Ground state of 4 logarithmic charges on the interval (−1, 2) beside 3 fixed charges

4 classical unit charges move on the interval (−1, 2), with the pair energy −ln|x − x′|. Each also has the energy U(x) = −(3/2) ln|x + 1| − 5 ln|x| − ln|x − 2|, from a charge 3/2 fixed at −1, a charge 5 fixed at 0 and a charge 1 fixed at 2. Find the lowest energy E₀, and how many charges lie on each side of 0.

Bounds, including the cost of any other n, are rounded outwards (lower ones down, upper ones up). Gaps come from the printed bounds.

With the order fixed, and the number n of charges left of 0, every term is convex, so the energy lies above its tangent plane and a stationary point is that sector's minimum. Following Stieltjes, let y = Π(x − x_i). The force on x_i from the other mobile charges is y″/(2y′), and must equal U′ = −(3/2)/(x + 1) − 5/x − 1/(x − 2). So (x³ − x² − 2x)y″ + (15x² − 14x − 20)y′ vanishes at all 4 zeros of y, and is a multiple of y. The leading power fixes the factor as 72x + λ, with λ still free.

Moving 72xy to the left leaves a tridiagonal eigenvalue problem for λ:
1 ↦ −72x
x ↦ −57x² − 14x − 20
x² ↦ −40x³ − 30x² − 44x
x³ ↦ −21x⁴ − 48x³ − 72x²
x⁴ ↦ −68x⁴ − 104x³
The leading minors of λ minus this matrix, by the three-term recursion, are
λ
λ² + 14λ − 1440
λ³ + 44λ² − 3528λ − 43200
λ⁴ + 92λ³ − 4296λ² − 252864λ + 2073600
λ⁵ + 160λ⁴ − 224λ³ − 641088λ² − 7416000λ + 235353600

The last has 5 real roots. Each gives a y with a different n, as isolating its zeros in interval arithmetic shows, so every sector is covered. Σx and E use the unrounded zeros.
λ | Σx | zeros | n | E, at least
−126.077 | −2.766 | −0.921, −0.795, −0.626, −0.423 | 4 | 21.0876
−76.114 | −0.386 | −0.901, −0.742, −0.524, 1.78 | 3 | 7.5487
−29.547 | 1.831 | −0.869, −0.652, 1.499, 1.853 | 2 | −0.9838
14.503 | 3.929 | −0.808, 1.222, 1.627, 1.887 | 1 | −4.851801
57.235 | 5.964 | 0.975, 1.383, 1.698, 1.908 | 0 | −4.0938
Each sector attains its E, so −4.851801 ≤ E₀ ≤ −4.851800, with n = 1. Any other n costs at least 0.75 more. For n = 1, y ≈ x⁴ − 3.929x³ + 3.539x² + 2.200x − 3.033.

Cluster bounds, for comparison. Averaging over all subsets of m charges, E is 12/(m(m − 1)) times the mean energy of a subset in the weaker field tU, with t = (m − 1)/3. The same equation gives a subset's minimum. The last column is the gap per pair, relative to the unit coupling.
m | t | best positions | minimum | factor | lower bound | gap
2 | 1/3 | 1.119, 1.862 | −1.12525 | 6 | −6.752 | 32%
3 | 2/3 | −0.807, 1.395, 1.858 | −2.78964 | 2 | −5.580 | 12%